Local energies of the spin-(1, ½) Ising chain with a field along x and a field along z

Each cell n ∈ ℤ has spins aₙ and bₙ of lengths 1 and ½ (ħ = 1), and

H = Σₙ [aᶻₙbᶻₙ + bᶻₙaᶻₙ₊₁ − 0.75 (aˣₙ + bˣₙ + aᶻₙ + bᶻₙ)].

Bound the ground-state energy per cell, e, by Barta's inequality with Jastrow functions.

Bounds are rounded outwards (lower ones down, upper ones and ⟨H⟩ up). Gaps come from the printed bounds.

No off-diagonal element in the z basis is positive. The ground state is then nonnegative, so for any ψ > 0, e is an average of the local energy Hψ/ψ per cell over configurations, and at least its minimum. For spins of length s and z component m, put ψ = φ Π √binomial(2s, s + m). A step from m to m ± 1 then contributes s ∓ m in place of a square root. A pattern lists the sites in the order a₁, b₁, a₂, … and repeats. In patterns, +, 0 and − are m = 1, 0 and −1.

For φ = 1 the local energy is −1.25 on +↑, −2.5 on +↓, −1.5 on 0↑, −0.75 on 0↓, −1.75 on −↑ and −1.875 on +↑+↓, and a search of all patterns finds nothing lower than −2.5.

For φ = Πₙ u^(aᶻₙ) v^(bᶻₙ) w^((aᶻₙ)²), lowering aᶻₙ multiplies φ by u⁻¹ w^(−2aᶻₙ + 1); lowering bᶻₙ, by v⁻¹ (with the values before the move).

pattern | local energy | at u = 5/3, v = 4/5, w = 4/3
+↑ | −0.125 − 0.75u⁻¹w⁻¹ − 0.375v⁻¹ | −0.9313
+↓ | −1.375 − 0.75u⁻¹w⁻¹ − 0.375v | −2.0125
0↑ | −0.375 − 0.375(u⁻¹w + v⁻¹ + uw) | −1.9771
0↓ | 0.375 − 0.375(u⁻¹w + v + uw) | −1.0583
−↑ | −0.625 − 0.375v⁻¹ − 0.75uw⁻¹ | −2.03125
0↑−↑ | −0.5 − 0.1875(u⁻¹w + uw) − 0.375(v⁻¹ + uw⁻¹) | −2.0042

Each piece of the local energy depends on at most two consecutive spins, so a configuration is a path through overlapping words, and the lowest is a cycle. The table shows a few, including the lowest from a search of them all, the pattern −↑, so e ≥ −2.03125.

For φ = Πₙ u^(aᶻₙ) v^(bᶻₙ) w^((aᶻₙ)²) t^(2 (aᶻₙbᶻₙ + bᶻₙaᶻₙ₊₁)), lowering aᶻₙ multiplies φ by u⁻¹ w^(−2aᶻₙ + 1) t^(−2bᶻₙ₋₁ − 2bᶻₙ); lowering bᶻₙ, by v⁻¹ t^(−2aᶻₙ − 2aᶻₙ₊₁).

pattern | local energy | at u = 9/4, v = 14/15, w = 15/13, t = 11/14
+↑ | −0.125 − 0.75u⁻¹w⁻¹t⁻² − 0.375v⁻¹t⁻⁴ | −1.6472
+↓ | −1.375 − 0.75u⁻¹w⁻¹t² − 0.375vt⁴ | −1.6867
0↑ | −0.375 − 0.375(u⁻¹wt⁻² + v⁻¹ + uwt²) | −1.68932
0↓ | 0.375 − 0.375(u⁻¹wt² + v + uwt⁻²) | −1.6707
−↑ | −0.625 − 0.375v⁻¹t⁴ − 0.75uw⁻¹t² | −1.6810

With words of three spins, the search finds no cycle below the pattern 0↑, so e ≥ −1.6894.

A matrix-product state of bond dimension 8 gives e ≤ −1.655524. Each row below optimizes one factor for every product of z components of its type. Distances count places in the order above. The factors printed above were simplified, so a row of the same type can do better. A gap is the distance to −1.655524 as a fraction of |e| ≈ 1.655524.

products | factors | e ≥ | gap | some lowest patterns | ⟨H⟩ in ψ | time
one site | 3 | −2.004 | 21% | +↓, 0↑, −↑ | −1.417 | 0.01 s
pairs, distance ≤ 1 | 5 | −1.682 | 1.6% | +↑, +↓, 0↑ | −1.6480 | 0.01 s
pairs, distance ≤ 2 | 7 | −1.668 | 0.75% | +↑, +↓, 0↑ | −1.6526 | 0.02 s
pairs, distance ≤ 3 | 9 | −1.666 | 0.63% | +↓, 0↑, +↑+↓ | −1.6529 | 0.03 s
pairs, distance ≤ 4 | 11 | −1.6654 | 0.60% | +↓, 0↑, +↑+↓ | −1.6529 | 0.2 s
pairs, distance ≤ 5 | 13 | −1.6653 | 0.59% | +↓, 0↑, +↑+↓+↓ | not computed | 0.7 s
degree ≤ 4, distance ≤ 1 | 7 | −1.681 | 1.5% | +↑, +↓, 0↑ | −1.6494 | 0.02 s
degree ≤ 4, distance ≤ 2 | 17 | −1.6584 | 0.17% | +↓, 0↑, 0↓ | −1.65532 | 0.09 s

So local energies and that state give −1.6584 ≤ e ≤ −1.655524. The lower bound comes from the optimized factors of the row “degree ≤ 4, distance ≤ 2”, by a separate certificate that is not printed. For comparison, locally translation-invariant density matrices on five spins give e ≥ −1.655610 (0.08 s), a gap of 0.000086, which is 33 times narrower than the 0.002876 of local energies. Altogether, with those density matrices, −1.655610 ≤ e ≤ −1.655524.